The ground-state spin of spins 2 on a 6-site fragment of the face-centred cubic lattice

All 6 sites have spin s = 2. H = Σ J Sᵢ·Sⱼ over 8 bonds:
J = 1 on 1–2, 1–3, 2–3, 2–4, 2–5, 2–6, 3–6, 5–6
Without diagonalizing, which total spin from 0 to 12 has the least energy E(S)? M is the total Sᶻ.

Bounds are rounded outwards (lower ones down, upper ones up). Differences and the percentage come from the printed bounds.

Lieb–Mattis fails on the loop 1–2–3–1, with its 3 antiferromagnetic bonds. A best collinear state turns 2, 3 down and frustrates 2–3, 5–6, for an energy −32 + 2×8 = −16 and |M| = 4. Others tie with it at |M| = 0.

S(A) sums the spins on the sites A, and a ⊗ b → c gives the sizes of two spins and of their sum. In a coupled state Sᵢ acts as gᵢS(A) (projection theorem), with g = 1 at first. Joining A to B adds the energy K times the product S(A)·S(B), where K = Σ J gᵢgⱼ over the bonds between them:
  Align S(1,6) to 4: g = 1/2.
  Align S(3,5) to 4: g = 1/2.
  S(1,6) with S(3,5), 4 ⊗ 4 → 2: product (6 − 20 − 20)/2 = −17, K = 3×1×(1/2)×(1/2) = 0.75, energy −12.75; g scales by 1/2 and 1/2.
  S(1,3,5,6) with S₄, 2 ⊗ 2 → 4: product (20 − 6 − 6)/2 = 4, K = 0, energy 0; g scales by 1/2 and 1/2.
  S(1,3,4,5,6) with S₂, 4 ⊗ 2 → 2: product (6 − 20 − 6)/2 = −10, K = 4×1×(1/8) + 1×(1/2) = 1, energy −10.
So min E ≤ −12.75 − 10 = −22.75, with S = 2. A matrix-product state certifies E(3) ≤ −23.863. Any sector with a lower bound above that is out.

Split H − 3.9M into solvable pieces, whose minima add up to a lower bound. M′ is a piece's own M:
  0.7 S₁·S₃ − 2.1M′ is least at 2 ⊗ 2 → 2: 0.7×(−3) − 2.1×2 = −6.3; likewise S₅·S₆
  0.3 S₃·S₆ − 0.6M′ is least at 2 ⊗ 2 → 1: 0.3×(−5) − 0.6×1 = −2.1
  0.3 S₂·S(1,4) − 0.9M′ is least at 2 ⊗ 4 → 2: 0.3×(−10) − 0.9×2 = −4.8; likewise S₂·S(4,5)
  0.4 S₂·S(1,4,5) − 0.4M′ is least at 2 ⊗ 6 → 4: 0.4×(−14) − 0.4×4 = −7.2
  0.15 S(1,2,3)² − 0.5M′ is least at spin 1: 0.15×2 − 0.5×1 = −0.2; likewise S(2,5,6)²
  0.35 S(2,3,6)² − 0.7M′ is least at spin 0: 0.35×0 − 0.7×0 = 0
Bonds in several pieces get their full J: 0.4 + 2×0.3 = 1 on 1–2, 2–4; 0.7 + 0.3 = 1 on 1–3, 2–3, 3–6 (and bonds equivalent by symmetry). The pieces' fields total 2.1 + 0.9 + 0.5 + 0.4 = 3.9 on 1, 5; 2×0.9 + 0.7 + 2×0.5 + 0.4 = 3.9 on 2; 2.1 + 0.7 + 0.6 + 0.5 = 3.9 on 3, 6; 2×0.9 + 0.4 = 2.2 on 4. The field missing on single spins costs at most 1.7×2 = 3.4. Subtract the squares' s(s+1) terms, 11.7. The sum is −2×6.3 − 2.1 − 2×4.8 − 7.2 − 2×0.2 − 3.4 − 11.7 = −47, so at M = S, E(S) ≥ −47 + 3.9S. That reaches −23.863 at S ≈ 5.93, and excludes S ≥ 6.

A moment bound minimizes ⟨H⟩ requiring only ⟨O†O⟩ ≥ 0 for spin polynomials O of a given degree (at degree 3, scalars and vectors on connected sites), and that S² acts as S(S+1) in the moments used. Optimality adds two facts about a sector's lowest state: ⟨[H, Sᵢ·Sⱼ×Sₖ]⟩ = 0, and ⟨[O, [H, O]]⟩ ≥ 0 for O = Σ c Sᵢ·Sⱼ. Certified bounds on E(S) (costs are for S = 3), with a dash where one wasn't run:
S | multiplets | degree 1 (9 moments, <0.1 s) ≥ | degree 2 (75, <0.1 s) ≥ | + optimality (75, <0.1 s) ≥ | + degree 3 (268, 0.5 s) ≥ | trial ≤
0 | 65 | −24.001 | −21.241 | – | – | –
1 | 180 | −26.954 | −22.787 | – | – | –
2 | 260 | −28.408 | −23.767 | −23.741 | −23.690 | −23.688
3 | 295 | −29.126 | −23.990 | −23.946 | −23.866 | −23.863
4 | 285 | −29.015 | −23.265 | −23.215 | −23.125 | −23.122
5 | 240 | −27.979 | −21.492 | – | – | –
The spins not listed are already excluded.

Degree 1 removes none; degree 2 removes S = 0, 1, 2, 4 and 5. E(3) is enclosed to 0.003 (0.013% of 23.863). So the ground state has S = 3, and not the collinear 0 or 4. The lowest level of another spin lies between −23.69 + 23.863 = 0.173 and −23.688 + 23.866 = 0.178 higher.

Uncertified mean ⟨Sᶻᵢ⟩ at M = S = 3 in the last relaxation (trial state in brackets): 1.19 (1.19) on {1,5}, −1.50 (−1.50) on {2}, 0.16 (0.16) on {3,6}, 1.80 (1.80) on {4}.